A rational local energy for a Morse-like well

(a) A particle on the line has H = −d²/dx² + V with V = (1/4)e^(−3x) − 10e^(−x) (ħ²/2m = 1). E₀ is its lowest energy. Bound E₀ by Barta's inequality, with a polynomial factor in the positive function, and by a trial state.
(b) As in (a), with V = 2e^(−3x) − 10e^(−x).

Bounds are rounded outwards (lower ones down, upper ones up). Gaps and percentages come from the rounded numbers as printed.

(a) Put y = e^(−x) > 0, so that y′ = −y and V = y³/4 − 10y.

If ψ > 0 and U = Hψ/ψ, the energy of any gψ is ∫ψ²(g′² + Ug²), so E₀ ≥ inf U.

Take ψ = φ = y^(13/3) e^(−4y/3). Then
  ψ′/φ = 4y/3 − 13/3
  ψ″/φ = 16y²/9 − 116y/9 + 169/9
  U = y³/4 − 16y²/9 + 26y/9 − 169/9
  U + 99/5 = y³/4 − 16y²/9 + 26y/9 + 46/45 = (1/4)y(y − 11/3)² + (1/18)(y − 17/4)² + 3/160 ≥ 0
so E₀ ≥ −99/5 = −19.8.

Take ψ = (1 + y)φ with φ = y^(17/4) e^(−3y/2). Then
  ψ′/φ = 3y²/2 − 15y/4 − 17/4
  ψ″/φ = 9y³/4 − 15y² + 213y/16 + 289/16
  U = (y⁴/4 − 2y³ + 5y² − 373y/16 − 289/16)/(1 + y)
  (y + 1)(U + 309/16) = y⁴/4 − 2y³ + 5y² − 4y + 5/4 = (1/4)(y² − 4y + 2)² + 1/4 ≥ 0
so E₀ ≥ −309/16 > −19.313.

Upper bound. The mean energy of any trial state is at least E₀. Take ψ = φ = y^(16/3) e^(−5y/3), so that ψ′/φ = 5y/3 − 16/3. Averaging over the normalized φ², ⟨yⁿ⁺¹⟩/⟨yⁿ⟩ = (3n + 32)/10, so ⟨y⟩ = 16/5, ⟨y²⟩ = 56/5 and ⟨y³⟩ = 1064/25. Then
  kinetic = ⟨25y²/9 − 160y/9 + 256/9⟩ = 280/9 − 512/9 + 256/9 = 8/3
  potential = ⟨y³/4 − 10y⟩ = 266/25 − 32 = −534/25
and E₀ ≤ 8/3 − 534/25 = −1402/75 < −18.693.

So −19.313 ≤ E₀ ≤ −18.693, a gap of 11% of the zero-point energy (5.64). Numerically (uncertified) E₀ ≈ −18.7053. On the same scale the lower bounds −19.800 and −19.313 miss it by 19% and 11%, and the upper by 0.22%.

(b) Put y = e^(−x) > 0, so that y′ = −y and V = 2y³ − 10y.

Take ψ = φ = y^(12/5) e^(−11y/5). Then
  ψ′/φ = 11y/5 − 12/5
  ψ″/φ = 121y²/25 − 319y/25 + 144/25
  U = 2y³ − 121y²/25 + 69y/25 − 144/25
  U + 239/40 = 2y³ − 121y²/25 + 69y/25 + 43/200 = (y − 5/4)²(2y + 1/8) + (7/200)(y − 3/4)² ≥ 0
so E₀ ≥ −239/40 = −5.975.

Take ψ = (1 + 2y)φ with φ = y^(9/4) e^(−11y/4). Then
  ψ′/φ = 11y²/2 − 15y/4 − 9/4
  ψ″/φ = 121y³/8 − 539y²/16 + 6y + 81/16
  U = (4y⁴ − 105y³/8 + 219y²/16 − 16y − 81/16)/(1 + 2y)
  (2y + 1)(U + 45/8) = 4y⁴ − 105y³/8 + 219y²/16 − 19y/4 + 9/16 = (y − 1/4)²[4(y − 89/64)² + 401/7168] + (75/896)(y − 19/20)² ≥ 0
so E₀ ≥ −45/8 = −5.625.

Take ψ = (1 + y + 5y²/4)φ with φ = y^(37/16) e^(−13y/4). Then
  ψ′/φ = 65y³/16 − 137y²/64 − y/16 − 37/16
  ψ″/φ = 845y⁴/64 − 3653y³/128 + 9245y²/1024 − 1871y/256 + 1369/256
  U = (5y⁵/2 − 717y⁴/64 + 2309y³/128 − 19485y²/1024 − 689y/256 − 1369/256)/(1 + y + 5y²/4)
  (5y² + 4y + 4)(U + 219/40) = 10y⁵ − 717y⁴/16 + 2309y³/32 − 12477y²/256 + 3563y/320 + 163/320 = (y − 3/2)²[10y(y − 3/4)² + (3/16)(y − 13/12)² + 73/11520] + 227y²/11520 + 137y/1920 ≥ 0
so E₀ ≥ −219/40 = −5.475.

Upper bound. Take ψ = φ = y^(8/3) e^(−8y/3), so that ψ′/φ = 8y/3 − 8/3. Averaging over the normalized φ², ⟨yⁿ⁺¹⟩/⟨yⁿ⟩ = (3n + 16)/16, so ⟨y⟩ = 1, ⟨y²⟩ = 19/16 and ⟨y³⟩ = 209/128. Then
  kinetic = ⟨64y²/9 − 128y/9 + 64/9⟩ = 76/9 − 128/9 + 64/9 = 4/3
  potential = ⟨2y³ − 10y⟩ = 209/64 − 10 = −431/64
and E₀ ≤ 4/3 − 431/64 = −1037/192 < −5.401.

So −5.475 ≤ E₀ ≤ −5.401, a gap of 2.3% of the zero-point energy (3.19). Numerically (uncertified) E₀ ≈ −5.4152. On the same scale the lower bounds −5.975, −5.625 and −5.475 miss it by 18%, 6.6% and 1.9%, and the upper by 0.45%.